Closed-form bounds for a C₂₀H₁₄ hydrocarbon with four hexagons in the Hubbard model

The molecule is C₂₀H₁₄, with the SMILES C=CC1=C2C=CC(=C)C=C2C2=C3C(=CC=C2)C=CC=C13. Its 20 carbons, numbered in that order, have one π orbital each, and the 23 bonds are 1–2–…–8, 9–10–…–16, 17–18–19–20, 3–20, 4–10, 7–9, 11–16, 12–20 and 13–17. The Hamiltonian is H = −t Σ hᵢⱼ + U Σ nᵢ↑nᵢ↓, where hᵢⱼ = Σσ (c†ᵢσ cⱼσ + h.c.) hops along a bond. Here t = 1 and U = 1, so energies are in units of t.

We bracket E₀, the lowest energy of this finite lattice model with 20 π electrons, from the bond graph and its spectrum. Working figures are rounded, while bounds come from interval arithmetic.

Bounds are rounded outwards (lower ones down, upper ones up), and working figures to the nearest. Gaps and percentages come from the printed bounds.

The graph is bipartite, with the 10 atoms 1, 3, 5, 7, 10, 12, 14, 16, 17 and 19 on one sublattice and 10 on the other, so by Lieb's theorem the ground state has spin 0. Its adjacency matrix A has no zero eigenvalues, and the eigenvalues are ±x, where y = x² solves y¹⁰ − 23y⁹ + 219y⁸ − … + 9 = 0. So x = 2.5635, 2.1283, 1.8821, 1.6519, 1.3434, 1.1678, 1 (twice), 0.6555 and 0.1720. Dropping the repulsion gives E₀ ≥ −2Σx ≥ −27.129.

At half filling the repulsion equals 0.5Σ(nᵢ − 1)². Shared equally among each atom's bonds, it leaves 23 dimers, whose lowest states are singlets at w/2 − √(w²/4 + 4), with w the mean of 1/degree over the two ends.

degrees | bonds | w | energy ≥
1 and 2 | 1 | 3/4 | −1.6599
1 and 3 | 1 | 2/3 | −1.6943
2 and 2 | 5 | 1/2 | −1.7656
2 and 3 | 9 | 5/12 | −1.8025
3 and 3 | 7 | 1/3 | −1.8403

These add up to −41.2868, worse than dropping the repulsion. Give each atom all of its repulsion and half of each hop. Its d neighbours act as one orbital with hopping √d/2, so that star's lowest energy is 0.25 − √(0.0625 + d). With two of degree 1, 10 of degree 2 and eight of degree 3, E₀ ≥ −2×0.7808 − 10×1.1862 − 8×1.5000 = −25.4236.

Langer and Mattis's bound splits H − 5 by spin, into two copies of Tσ + 0.25Σsᵢ(nᵢσ − ½), where Tσ is one spin's hopping and sᵢ = 2nᵢ,−σ − 1 = ±1 is conserved. With s the diagonal matrix of those signs, each is at least −½tr√(A² + 0.0625 − 0.25(As + sA)). Changing sign on one sublattice reverses only the last term, so by concavity it can be dropped:
E₀ ≥ 5 − tr√(A² + 0.0625) ≈ 5 − 2(2.5757 + 2.1429 + 1.8986 + 1.6707 + 1.3665 + 1.1943 + 2×1.0308 + 0.7016 + 0.3035) = −22.8308, and the certified bound is E₀ ≥ −22.831.

From above, the free determinant has double occupancy 1/4 on each atom, so E₀ ≤ 5 − 2Σx ≤ −22.128.

The free determinant Φ can also be mixed with Σ(nᵢ↑ − ½)(nᵢ↓ − ½)Φ. Φ's bond orders pᵢⱼ = (sign A)ᵢⱼ run from 0.414 on 10–11 to 0.871 on 1–2. Before rounding, they have Σp⁴ = 3.566 over all pairs and Σp³ = 5.276 over bonds. By Wick's theorem the new state has norm² v = (20 + 2×3.566)/16 = 1.696, and lies (27.129 + 2×5.276)/(4v) = 5.554 above Φ. This two-state mixture has about −22.129 + 2.777 − √(2.777² + v), and gives E₀ ≤ −22.419.

With the two-state mixture, −22.831 ≤ E₀ ≤ −22.419, a gap of 1.8% of that state's binding energy from separate atoms. Redoing the closed-form constructions at other U gives:

U | E₀ ≥ | ≤ free determinant | ≤ two-state mixture | gap to the best of these
0.25 | −25.929 | −25.878 | −25.897 | 0.12%
0.5 | −24.822 | −24.628 | −24.704 | 0.48%
2 | −19.529 | −17.128 | −18.158 | 7.6%
3 | −16.920 | −12.128 | −14.144 | 20%
4 | −14.833 | −7.128 | −10.254 | 45%